Casimir inequalities for a spin-(½, 3/2, 1) Heisenberg strip with three sites, one triangle and one hexagon per cell

Each cell n ∈ ℤ has spins aₙ, bₙ and cₙ of lengths ½, 3/2 and 1 (ħ = 1), and

H = Σₙ [aₙ·bₙ + aₙ·aₙ₊₁ + 2 (aₙ·bₙ₊₁ + bₙ·cₙ₊₁ + cₙ·aₙ₊₂)].

Bound the ground-state energy per cell, e, in exact rationals by adding angular momenta.

Bounds are rounded outwards (lower ones down, upper ones up), but a fraction's decimal after ≈ is rounded to the nearest. The gap and percentages come from the printed bounds.

Averaged over n, let x = ⟨aₙ·bₙ⟩, y = ⟨aₙ·aₙ₊₁⟩, z = ⟨aₙ·bₙ₊₁⟩, u = ⟨bₙ·cₙ₊₁⟩ and v = ⟨cₙ·aₙ₊₂⟩, so that e = x + y + 2z + 2u + 2v. A block here is two groups of spins, with one coupling inside each and one between them. The pairs in a group of total length A add up to [A(A + 1) − Σs(s + 1)]/2, and groups of lengths A ≥ B have a scalar product in [−B(A + 1), AB]. A block's lowest level is a linear inequality on the means, and a linear program combines these.

Single bonds give x ≥ −5/4, y ≥ −3/4, z ≥ −5/4, u ≥ −5/2 and v ≥ −1, so e ≥ −5/4 − 3/4 − 5/2 − 5 − 2 = −23/2 = −11.5.

Blocks of three spins:
- With a₂ + b₂ of length 1 or 2, 4 a₁·(a₂ + b₂) + a₂·b₂ is at least −4 − 5/4 = −21/4 or −6 + 3/4 = −21/4, so x + 4y + 4z ≥ −21/4 (the last optimum had −37/4).
- a₁·(b₁ + b₂) ≥ −½×(3 + 1), so x + z ≥ −2 (was −5/2).
- c₂·(b₁ + a₄) ≥ −1×(2 + 1), so u + v ≥ −3 (was −7/2).
Then e = (1/4)(x + 4y + 4z) + (3/4)(x + z) + (1/4)z + 2(u + v) ≥ −21/16 − 3/2 − 5/16 − 6 = −73/8 = −9.125. An optimal point is x = −3/4, y = 1/8, z = −5/4, u = −5/2, v = −1/2. Such blocks of four, five or six gain nothing in x, y, z, u and v alone.

Bring in the uncoupled p = ⟨aₙ·cₙ₊₁⟩, which must cancel in the end:
- With a₂ + b₂ of length 1 or 2, (a₁ + c₃)·(a₂ + b₂) + a₂·b₂ is at least −5/2 − 5/4 = −15/4 or −9/2 + 3/4 = −15/4, so x + y + z + u + p ≥ −15/4.
- a₃·(c₁ + b₄) ≥ −½×(5/2 + 1), so z + v ≥ −7/4.
- a₁·c₂ ≤ ½×1, so p ≤ 1/2.
Then e = (x + y + z + u + p) + (z + v) + (u + v) − p ≥ −15/4 − 7/4 − 3 − 1/2 = −9. An optimal point is x = −3/4, y = 0, z = −9/8, u = −19/8, v = −5/8, p = 1/2.

All two-group blocks of up to six among nine consecutive spins (ordered a₁, b₁, c₁, a₂, …), with 24 unknowns, give e ≥ −1776/199 ≈ −8.9246 from 17 inequalities, a separate certificate that is not printed. The uncoupled p was picked with hindsight, by trying subsets of the means in this program's certificate.

From above, take products of blocks in which two groups at full length are coupled to their least total spin. The projection theorem gives the moments, and a bond between blocks has their product. Periods of 1, 2 and 3 cells were searched.
- Single spins, repeated every three cells: point a₁, b₁, c₁, a₂, c₃ up and b₂, c₂, a₃, b₃ down. Then x = (2×3/4 − 3/4)/3 = 1/4, y = (1/4 − 2×1/4)/3 = −1/12, z = −3/4, u = −3/2 and v = (−2×1/2 + 1/2)/3 = −1/6, so e ≤ −14/3 ≈ −4.6667.
- Pairs, repeated every three cells: couple b₁ with c₂ to total spin ½, pointing up, so that ⟨b₁·c₂⟩ = −5/2, ⟨bᶻ₁⟩ = 5/6 and ⟨cᶻ₂⟩ = −1/3; likewise b₂ with c₃, pointing down; likewise b₃ with c₄, pointing up; point a₁ up and a₂, a₃ down. Then x = (2×5/12 − 5/12)/3 = 5/36, y = (−2×1/4 + 1/4)/3 = −1/12, z = −5/12, u = −5/2 and v = (1/6 − 2×1/6)/3 = −1/18, so e ≤ −53/9 ≈ −5.8889.
- Up to five spins, repeated every cell: couple a₁ + c₃ (spin 3/2) with b₂ to a singlet, so that ⟨a₁·b₂⟩ = −5/4 and ⟨b₂·c₃⟩ = −5/2. Then x = 0, y = 0, z = −5/4, u = −5/2 and v = 0, so e ≤ −15/2 = −7.5.

Numerically, locally translation-invariant density matrices on 8 spins certify e ≥ −9.695 (2 s for the best cluster tried), and a matrix-product state of bond dimension 32 certifies e ≤ −7.759 (4 s). The gap between the rational bounds −1776/199 (from all two-group blocks) and −15/2 is 1.425, about 18% of |e| ≈ 7.759.

The matrix-product state has x = −0.535, y = 0.121, z = −1.001, u = −2.169, v = −0.503 and p = 0.287 (uncertified). Its excess over −9, which includes its own error, is the sum of each inequality's slack times its multiplier:

inequality | slack | multiplier | product
x + y + z + u + p ≥ −15/4 | 0.453 | 1 | 0.453
z + v ≥ −7/4 | 0.246 | 1 | 0.246
u + v ≥ −3 | 0.328 | 1 | 0.328
p ≤ 1/2 | 0.213 | 1 | 0.213

These products, from the rounded means, add up to 1.240.

With coupling J on the z, u and v bonds, e = x + y + Jz + Ju + Jv. Keep to coupled pairs. Other blocks then matter too:
- a₁·(b₁ + a₂) ≥ −½×(2 + 1), so x + y ≥ −3/2.
- With a₁ + b₂ of length 1 or 2, 4 a₂·(a₁ + b₂) + a₁·b₂ is at least −4 − 5/4 = −21/4 or −6 + 3/4 = −21/4, so 4x + 4y + z ≥ −21/4.
- With a₁ + a₂ of length 0 or 1, 2 b₂·(a₁ + a₂) + 5 a₁·a₂ is at least 0 − 15/4 = −15/4 or −5 + 5/4 = −15/4, so 2x + 5y + 2z ≥ −15/4.

J | optimal x, y, z, u, v | e ≥
0 to 1/4 | −5/4, −1/4, 3/4, −5/2, −1/2 | −3/2 − (9/4)J
1/4 to 1 | −23/20, 1/20, −17/20, −5/2, −1/2 | −11/10 − (77/20)J
1 to 7/4 | −17/20, 1/20, −23/20, −5/2, −1/2 | −4/5 − (83/20)J
7/4 to 4 | −3/4, 1/8, −5/4, −5/2, −1/2 | −5/8 − (17/4)J